Frustrating spins 1/2 on an 11-site fragment of the face-centred cubic lattice

All 11 sites have spin s = 1/2. H = Σ J Sᵢ·Sⱼ over 20 bonds:
J = 1 on 1–2, 1–3, 1–4, 1–5, 2–6, 3–7, 4–6, 5–7, 6–8, 6–10, 7–9, 7–11
J = x on 2–4, 2–8, 3–5, 3–9, 4–10, 5–11, 8–10, 9–11
As x rises from 0, bound the first point x* at which the ground state's total spin changes.

Bounds are rounded outwards (lower ones down, upper ones up), and the intercepts and slopes of the states' lines are rounded up. Percentages come from the printed bounds.

Write H = A + xB. For x ≤ 0, Lieb–Mattis applies to the sublattices {1,6,7} and {2,3,4,5,8,9,10,11}, of spins 3×1/2 = 3/2 and 8×1/2 = 4, so S = 5/2. Let E be the lowest energy with S = 5/2, and F that of the other 5 sectors. Certified diagonalization (<0.1 s) gives, at x = 0:
S | multiplets | energy ≥ | slope ⟨B⟩ ≤
1/2 | 132 | −4.047 | 1.591
3/2 | 165 | −4.244 | 1.747
5/2 | 110 | −4.411 | 1.928
7/2 | 44 | −2.398 | 1.948
9/2 | 10 | 0.119 | 1.933
11/2 | 1 | 2.999 | 2.001

Split B into solvable pieces, with S(…) summing spins:
  S(2,10)·S(4,8) ≥ −1×(1 + 1) = −2; likewise S(3,11)·S(5,9)
So B ≥ −2×2 = −4. By Weyl, F ≥ −4.244 − 4x while E's state at x = 0 gives E ≤ −4.41 + 1.928x, so x* ≥ 0.166/5.928 ≥ 0.0280.

E and F are concave, so they lie above their chords and below their states' lines ⟨A⟩ + x⟨B⟩. The spin holds while one of E's lines is under F's chords, and has changed once one of F's lines is under E's chords. A coarse scan first finds the spin changed at x = 0.5, so start there.
x = 0.5: E ≥ −3.455 with line −4.401 + 1.895x, and F ≥ −4.082 (S = 1/2) with line −3.254 − 1.654x.
  −4.41 + 1.928x minus F's chord is −0.166 at 0 and 0.636 at 0.5, so x* ≥ 0.5×0.166/0.802 ≥ 0.10.
  −3.254 − 1.654x minus E's chord is 1.157 at 0 and −0.626 at 0.5, so x* ≤ 0.5×1.157/1.783 ≤ 0.33.
x = 0.2: E ≥ −4.027 with line −4.409 + 1.917x, and F ≥ −3.903 (S = 3/2) with line −4.233 + 1.653x.
  [0, 0.2] is safe: at worst, at 0.2, −4.025 < −3.903.
  −4.409 + 1.917x minus F's chord is −0.1226 at 0.2 and 0.6315 at 0.5, so x* ≥ 0.2 + 0.3×0.1226/0.7541 ≥ 0.248.
  −3.254 − 1.654x minus E's chord is 0.4422 at 0.2 and −0.626 at 0.5, so x* ≤ 0.2 + 0.3×0.4422/1.0682 ≤ 0.325.
x = 0.35: E ≥ −3.74 with line −4.406 + 1.907x, and F ≥ −3.841 (S = 1/2) with line −3.299 − 1.545x.
  −4.409 + 1.917x minus F's chord is −0.1226 at 0.2 and 0.10295 at 0.35, so x* ≥ 0.2 + 0.15×0.1226/0.22555 ≥ 0.281.
  −3.299 − 1.545x minus E's chord is 0.419 at 0.2 and −0.09975 at 0.35, so x* ≤ 0.2 + 0.15×0.419/0.51875 ≤ 0.322.
x = 0.3: E ≥ −3.835 with line −4.407 + 1.91x, and F ≥ −3.791 (S = 3/2) with line −3.846 + 0.188x.
  [0.2, 0.3] is safe: at worst, at 0.3, −3.834 < −3.791.
  −4.407 + 1.91x minus F's chord is −0.043 at 0.3 and 0.1025 at 0.35, so x* ≥ 0.3 + 0.05×0.043/0.1455 ≥ 0.3147.
  −3.299 − 1.545x minus E's chord is 0.0725 at 0.3 and −0.09975 at 0.35, so x* ≤ 0.3 + 0.05×0.0725/0.17225 ≤ 0.3211.
x = 0.325: E ≥ −3.7873 with line −4.4074 + 1.9083x, and F ≥ −3.8024 (S = 1/2) with line −3.3076 − 1.5219x.
  −4.4074 + 1.9083x minus F's chord is −0.04391 at 0.3 and 0.0151975 at 0.325, so x* ≥ 0.3 + 0.025×0.04391/0.0591075 ≥ 0.3185.
  −3.3076 − 1.5219x minus E's chord is 0.07083 at 0.3 and −0.0149175 at 0.325, so x* ≤ 0.3 + 0.025×0.07083/0.0857475 ≤ 0.3207.
x = 0.32: E ≥ −3.7968 with line −4.4075 + 1.9087x, and F ≥ −3.7948 (S = 1/2) with line −3.3092 − 1.517x.
  [0.3, 0.32] is safe: at worst, at 0.32, −3.796 < −3.795.
  −4.4074 + 1.9083x minus F's chord is −0.001944 at 0.32 and 0.0151975 at 0.325, so x* ≥ 0.32 + 0.005×0.001944/0.0171415 ≥ 0.3205.

So 0.3205 ≤ x* ≤ 0.3207. The width is 0.062% of the lower end, and Weyl's bound reached 8.7% of that end. To first order in x, S = 3/2 would cross at (−4.244 + 4.411)/(1.928 − 1.747) ≈ 0.923. Classical spins start to cant near 0.305. Further diagonalization finds a ground state with S = 1/2 at x = 0.322, 0.5, 1, 1.5, 2, 3, 5 and 10.